The 6hσ level of PH¹⁵⁺ at R = 2.5 bohr

An electron in ℝ³ has H = −½Δ − 15/r_A − 1/r_B in atomic units, with A and B fixed 2.5 apart. In ξ = (r_A+r_B)/2.5 and η = (r_B−r_A)/2.5, 6hσ has axial angular momentum m = 0, no node in ξ and 5 nodes in η. We enclose the 6hσ eigenvalue E.

Bounds are rounded outwards (lower ones down, upper ones up). Gaps and percentages come from the printed numbers, unless stated otherwise.

At R = 0 the level is the 6h state of charge 16, at −32/9. The levels 1sσ, 2pσ, … differ only in η nodes and never cross. At large R the first 5 go to A's n = 1 to 5, so 6hσ ends at −25/8 on A, with n = 6 and parabolic numbers n₁ = 0, n₂ = 5.

With E = −(8/25)p², 2r_Ar_B(H−E) splits into
X = −∂(ξ²−1)∂ + p²(ξ²−1) − 40ξ on ξ > 1 and Y = −∂(1−η²)∂ + p²(1−η²) − 35η on |η| < 1.
Let α be X's lowest eigenvalue, and β Y's sixth. Both grow with p, and they cancel at the p of 6hσ. So any p and λ with α ≥ λ ≥ −β prove E ≥ −(8/25)p², and the reverse inequalities prove the reverse.

For a lower bound take p = 3.5 and λ = −41, and put ν = 40/2p = 40/7 and x = 7(ξ−1). Expand in Laguerre functions, f = e^(−x/2) Σ cₖLₖ(x). X is the diagonal 14(k+1/2) − ν(ν−1) − 40, plus D†D with D = x d/dx + x/2 − 33/7. D†D is a sum of squares that link neighbouring k. Dropping the squares that reach k ≥ 4 can only lower X + 41. It leaves a diagonal tail ≥ 37.0 and this form, exact in the proof and rounded here:
−18.94c₀² − 4.939c₁² + 9.061c₂² + 23.06c₃² + (4.714c₀ + c₁)² + (3.714c₁ + 2c₂)² + (2.714c₂ + 3c₃)².
Gaussian elimination, here and below on the exact form, gives the pivots 3.29 (c₀), 3.09 (c₁), 2.59 (c₂), 6.44 (c₃). Each negative one counts an eigenvalue under λ, and with no negative pivot, α ≥ −41.

On series Σ (2l+1)uₗPₗ(η) of Legendre polynomials, Y − 41 has the form Σ [(2l+1)(l²+l−76)uₗ² + 35(l+1)(uₗ−uₗ₊₁)² + 12.25(l+1)(l+2)(uₗ−uₗ₊₂)²/(2l+3)]. Dropping the squares that reach l ≥ 11 leaves a tail ≥ 56 and this symmetric 11×11 band matrix:
l | diagonal | to l+1 | to l+2 | pivot
0 | −32.83 | −35 | −8.167 | −32.8
1 | −102.3 | −70 | −14.7 | −65.0
2 | −145.8 | −105 | −21 | −86.0
3 | −161.1 | −140 | −27.22 | −61.2
4 | −134.6 | −175 | −33.41 | 97.2
5 | −54.20 | −210 | −39.58 | −197
6 | 92.14 | −245 | −45.73 | 404
7 | 316.5 | −280 | −51.88 | 231
8 | 630.8 | −315 | −58.03 | 231
9 | 982.9 | −350 | – | 336
10 | 1122 | – | – | 514
With 5 negative pivots, β ≥ 41 and E ≥ −(8/25)(3.5)² ≥ −3.920.

For an upper bound keep every square, but set the coefficients with k ≥ 4 or l ≥ 11 to zero, which can only raise α and β. At p = 3.47, λ = −41.2 and ν = 2000/347, X + 41.2 gives
−19.32c₀² − 5.436c₁² + 8.444c₂² + 22.32c₃² + (4.764c₀ + c₁)² + (3.764c₁ + 2c₂)² + (2.764c₂ + 3c₃)² + (1.764c₃)²,
which is about −3.3 at (c₀, c₁, c₂, c₃) = (10, −7, 3, −1), so α < −41.2. Y − 41.2 gives Σ [(2l+1)(l²+l−76.2)uₗ² + 35(l+1)(uₗ−uₗ₊₁)² + 12.0409(l+1)(l+2)(uₗ−uₗ₊₂)²/(2l+3)]:
l | diagonal | to l+1 | to l+2 | pivot
0 | −33.17 | −35 | −8.027 | −33.2
1 | −103.2 | −70 | −14.45 | −66.2
2 | −147.3 | −105 | −20.64 | −88.2
3 | −163.2 | −140 | −26.76 | −65.0
4 | −137.3 | −175 | −32.84 | 83.9
5 | −57.54 | −210 | −38.90 | −236
6 | 88.19 | −245 | −44.95 | 360
7 | 311.9 | −280 | −51.00 | 205
8 | 625.6 | −315 | −57.04 | 165
9 | 1041 | −350 | – | 99.5
10 | 1571 | – | – | −818
With 6 negative pivots, β < 41.2 and E < −3.853.

Keeping N Laguerre and L Legendre terms, and tuning p, gives these bounds on E. The spreads are the distances between the two bounds on α, and on β, at the true p.
N | L | α spread | β spread | lower | upper | gap/(−E) | time
0 | 0 | – | – | −162 | none | – | 5 ms
2 | 7 | 7 | 13 | −6.05 | −2.79 | 84% | 7 ms
3 | 9 | 0.5 | 2 | −4.23 | −3.75 | 12% | 7 ms
4 | 11 | 0.01 | 0.09 | −3.885 | −3.865 | 0.52% | 8 ms
5 | 13 | 3×10⁻⁵ | 0.0006 | −3.86855 | −3.86843 | 0.0031% | 9 ms
5 | 15 | 3×10⁻⁵ | 1×10⁻⁶ | −3.8684504 | −3.8684442 | 0.00016% | 8 ms
6 | 15 | 9×10⁻⁹ | 1×10⁻⁶ | −3.86844640 | −3.86844615 | 6.5×10⁻⁶% | 9 ms
The first row, with no squares, solves 2p + 20/p − 400/p² = 45. With long cuts but one whole group of squares omitted, the bound is −18.5 without 35(1−η) (378% too low), −6.78 without D†D (75% too low) and −5.93 without p²(1−η²) (53% too low).

Uncertified, the eigenfunctions of X and Y for 6hσ have ⟨ξ⟩ = 1.484, ⟨ξ²⟩ = 2.339, ⟨η⟩ = −0.339 and ⟨η²⟩ = 0.571. So ⟨1/r_A⟩ = (4/5)(1.484 − 0.339)/(2.339 − 0.571) = 0.518, ⟨1/r_B⟩ = (4/5)(1.484 + 0.339)/(2.339 − 0.571) = 0.825. Their unrounded values give ⟨−½Δ⟩ = 4.73 and, by the virial theorem, dE/dR = −0.34.

Changing the number of η nodes from 5, cuts that reach a gap of 0.01% before rounding give:
level | ξ, η nodes | p | N | L | E
1sσ | 0, 0 | 19 | 2 | 17 | [−112.91, −112.89]
2pσ | 0, 1 | 9.4 | 2 | 14 | [−28.561, −28.558]
3dσ | 0, 2 | 6.4 | 3 | 14 | [−13.023, −13.022]
4fσ | 0, 3 | 4.9 | 3 | 13 | [−7.8067, −7.8062]
5gσ | 0, 4 | 4.2 | 4 | 13 | [−5.6818, −5.6816]
6hσ | 0, 5 | 3.5 | 5 | 13 | [−3.8686, −3.8684]
7iσ | 0, 6 | 2.9 | 6 | 13 | [−2.6978, −2.6975]